Torsional levels of difluoro(chloromethyl)silane

Let φ be the H–Si–C–Cl dihedral angle of difluoro(chloromethyl)silane (SMILES F[SiH](F)CCl). In cm⁻¹, on 2π-periodic functions,

H = −(d/dφ)F(d/dφ) + V, F = 0.729 − 0.024 cos φ − 0.055 cos 2φ + 0.024 cos 3φ,
V = 514 − 297 cos φ − 78 cos 2φ + 370 cos 3φ + 13 cos 4φ + cos 5φ.

V was fitted to MP2/def2-TZVP energies along a relaxed scan (rms error 4 cm⁻¹), and F to the inverse reduced moment of inertia; the rounded numbers define H. Let E₀ < E₁ < … be the levels whose states are even in φ. Bound the ground level E₀ and the spacings above it, and find what they prove about the shape of difluoro(chloromethyl)silane. All claims are about this model, not about experiment.

Bounds, including derived ones, the tabulated min U and any figure marked "at least" or "at most", are rounded outwards (lower ones down, upper ones up). Percentages come from the printed numbers.

Between 0° and 180°, V peaks at 0° (523.0) and 121° (1065.4). The well at 53° has V = 0.153 and V″ = 3365.35, so its harmonic quantum is √(2·0.706670·3365.35) = 68.967 and its harmonic ground level 34.637. The well at 180° has V = 375.000 and V″ = 3162.00, so its harmonic quantum is √(2·0.674000·3162.00) = 65.287 and its harmonic ground level 407.644.

For any S(φ), Barta's inequality with exp S gives E₀ ≥ min U, where U = V − (FS′)′ − FS′². A cosine series S makes U a polynomial in cos φ, whose minimum is checked by Sturm's theorem.

S = 23 cos φ − 9.2 cos 2φ gives U ≈ 180.3 + 41.8 cos φ + 111.2 cos 2φ + 33.0 cos 3φ + 142.4 cos 4φ + 12.7 cos 5φ − 9.7 cos 6φ + 2.0 cos 7φ, with the minima 16.6 at 52° and 25.7 at 129°.

S = −3.698 cos φ + 5.555 cos 2φ − 6.61 cos 3φ gives a U with the minima 32.95 at 49°, 32.96 at 62° and 33.53 at 151°.

S = 19.645 cos φ − 9.433 cos 2φ − 0.423 cos 3φ − 1.618 cos 4φ gives a U with the minima 33.471 at 47°, 33.485 at 59° and 33.508 at 150°.

cosines in S | best min U found | distance to the upper bound 34.252871, relative to the zero-point energy 34.1 | time
1 | 0.1 | 100% | 60 ms
2 | 16.5 | 52% | 90 ms
3 | 32.9 | 4.0% | 200 ms
4 | 33.47 | 2.3% | 200 ms
6 | 34.179 | 0.22% | 400 ms
8 | 34.230 | 0.067% | 700 ms
12 | 34.2518 | 0.0031% | 1.2 s

Excited levels need another argument. Keep cos mφ for m ≤ M. Within the omitted waves H ≥ 0.674m², and only the first 5 of them couple back, so a finite matrix bounds every level from below. That floor passes E₇ only from m ≈ √(407.4/0.674) = 24.6. The upper ends are Ritz values, and the results after this table use M = 48. Rows that would repeat the one above are left out.

M | E₀ | E₇ | time
12 | [−33, 38] | [218, 575] | 10 ms
18 | [34.15, 34.31] | [326, 481] | 10 ms
24 | [34.2519, 34.2534] | [384, 419] | 20 ms
30 | [34.252868, 34.252873] | [407.411158, 407.411167] | 30 ms
36 | [34.252870, 34.252871] | [407.411164, 407.411165] | 40 ms

In this table Barta's bound with 4 cosines is passed at M = 18. The lowest harmonic level, 34.637, is too high by at least 0.38.

With E₁ in [101.4327, 101.4328], the spacing E₁ − E₀ is 67.179 to 67.180. The same truncation works in the other sector, where the bounds are subtracted before rounding. Among sin mφ, the lowest level is at most 3×10⁻⁹ above E₀. E₀ is about 488.7 below the lowest peak, at 0°.

Which levels belong to the well at 180°? A Ritz vector's residual, over the certified distance to the neighbouring levels, bounds the error in any probability (Davis–Kahan), here by 0.0006. The weights from 121° to 180°, with its symmetric images, are:

level | energy | weight
E₀ | [34.252870, 34.252871] | ≤ 0.001
E₁ | [101.4327, 101.4328] | ≤ 0.001
E₂ | [166.7287, 166.7288] | ≤ 0.001
E₃ | [229.9972, 229.9973] | ≤ 0.001
E₄ | [291.0494, 291.0495] | ≤ 0.001
E₅ | [349.6209, 349.6210] | ≤ 0.001
E₆ | [405.2891, 405.2892] | ≤ 0.001
E₇ | [407.411164, 407.411165] | ≥ 0.999

So E₇ is the first of these levels to lie mostly in that range, and it is below the well's rim, 1065.4. That conformer of difluoro(chloromethyl)silane is 373.15 to 373.16 cm⁻¹ above the ground level. Against the well at 53°, the minima alone would say 374.85, and the harmonic levels 373.01.

Gaps and ratios use the printed bounds unless stated. Intermediate decimals and uncertified values are each rounded from full precision, but the harmonic levels and the differences between wells use the printed ones.